Band bottom of an orthorhombic array of antidots with space group Pmma

A particle in the infinite continuum has H = −∇²/(4π²) + V. The cell is spanned by perpendicular vectors of lengths 1, 0.8 and 1.25. With centres in fractional coordinates, V = 1 in balls of radius 0.19 centred at (1/4, 0, 0.2) and (3/4, 0, 0.8); and V = 0 elsewhere. Bound its least energy E₀.

Bounds are rounded outwards (lower ones down, upper ones up), and each term in a sum's upper bound is rounded up. Percentage widths come from the printed numbers.

The balls fill f = 2×(4π/3)×0.19³ ≈ 0.05746 of the cell. So ⟨V⟩ ≈ 0.05746, its variance is σ² ≈ 0.05416, and 0 ≤ E₀ ≤ 0.0575. Wave vectors are listed in the reciprocal basis, so exp(2πi G·r) is periodic for integers G = (h, j, l), and |G|² = h² + 1.5625j² + 0.64l². The ground state is periodic, and every wave but the constant has kinetic energy t = |G|² ≥ 0.64. Temple's bound is ⟨V⟩ − σ²/(0.64 − ⟨V⟩) ≥ −0.0356, no better than min V. Capping all those t at 0.64 lowers H to 0.64 + V minus 0.64 times the projector on the constant. So E is a lower bound if 0.64 + V − E is positive, with harmonic mean at least 0.64. At E = 0.0227 that mean is 1/(0.05746/1.6173 + 0.94254/0.6173) ≈ 0.64004.

The Fourier coefficients are V(G) = V f F S, where F = 3(sin x − x cos x)/x³ at x = 2π|G| × radius, and S is the mean of exp(−2πi G·r) over the centres. Let w sum |V(G)|² over a set of equivalent G, so that by Parseval the w total σ². Among the first shells, it vanishes for (1, 0, 0) and (1, 1, 0). Off the constant, H ≥ t, so by the Schur complement any E below 0.64 with Σ w/(t − E) ≤ ⟨V⟩ − E is a lower bound. Try E = 0.0366, with F and w calculated from unrounded values:

G | count | t | x | F | S | w | w/(t − 0.0366) ≤
(0, 0, 1) | 2 | 0.64 | 0.96 | 0.912 | 0.309 | 0.0005242 | 0.00087
(0, 1, 0) | 2 | 1.5625 | 1.49 | 0.794 | 1 | 0.0041665 | 0.00274
(1, 0, 1) | 4 | 1.64 | 1.53 | 0.785 | −0.951 | 0.0073608 | 0.00460
(0, 1, 1) | 4 | 2.2025 | 1.77 | 0.719 | 0.309 | 0.0006526 | 0.00031
(0, 0, 2) | 2 | 2.56 | 1.91 | 0.680 | −0.809 | 0.001996 | 0.00080
(1, 1, 1) | 8 | 3.2025 | 2.14 | 0.612 | −0.951 | 0.0089492 | 0.00283

The remaining 0.03051, or 56% of σ², has t ≥ 3.56 and adds at most 0.00866. The total, 0.02081, is under ⟨V⟩ − E ≥ 0.02086, so E₀ ≥ 0.0366, which beats 0.0227.

Now keep all waves below t = Λ, and write [g] for a function's matrix in them. Schur's bound subtracts ([V²] − [V]²)/(Λ − E) from [V]. Capping the kinetic energy at Λ replaces [V] by [1/(Λ + V − E)]⁻¹ − Λ + E, since a positive g is at least [1/g]⁻¹. Either way, E is a lower bound if t plus that matrix has no eigenvalue below E.

waves | Λ | Ritz (upper) | Schur | capped | width/(⟨V⟩ − E₀) | time
1 | 0.640 | 0.058 | −0.025 | 0.022 | 294% | 4 ms
15 | 2.56 | 0.0501 | 0.0371 | 0.0400 | 82% | 5 ms
51 | 5.56 | 0.0463 | 0.0434 | 0.0436 | 22% | 10 ms
143 | 10.9 | 0.04538 | 0.04452 | 0.04456 | 6.7% | 41 ms
413 | 21.0 | 0.04531 | 0.04492 | 0.04493 | 3.1% | 0.3 s
987 | 38.6 | 0.04520 | 0.04506 | 0.04506 | 1.1% | 2.1 s

So 0.04506 ≤ E₀ ≤ 0.04520. The table's percentages take ⟨V⟩ − E₀ as 0.01226. From 143 waves on, the width falls about as Λ^−1.4. The Ritz state has kinetic energy 0.0097, and 3.5% of its weight in the balls, which fill 5.7%.

Second-order perturbation theory has Σw/t ≈ 0.000819 + 0.002667 + 0.004488 + 0.000296 + 0.000780 + 0.002794, plus at most 0.00858. Its energy, in [0.0370, 0.0457], isn't placed on either side of E₀ by these bounds.

At other strengths:

V scaled by | ⟨V⟩ | capped, one wave | E₀ from 413 waves
−1 | −0.0575 | −0.4431 | [−0.07849, −0.07767]
0.25 | 0.0144 | 0.0104 | [0.01343, 0.01347]
1 | 0.0575 | 0.0227 | [0.04493, 0.04531]
4 | 0.2298 | 0.0319 | [0.1080, 0.1110]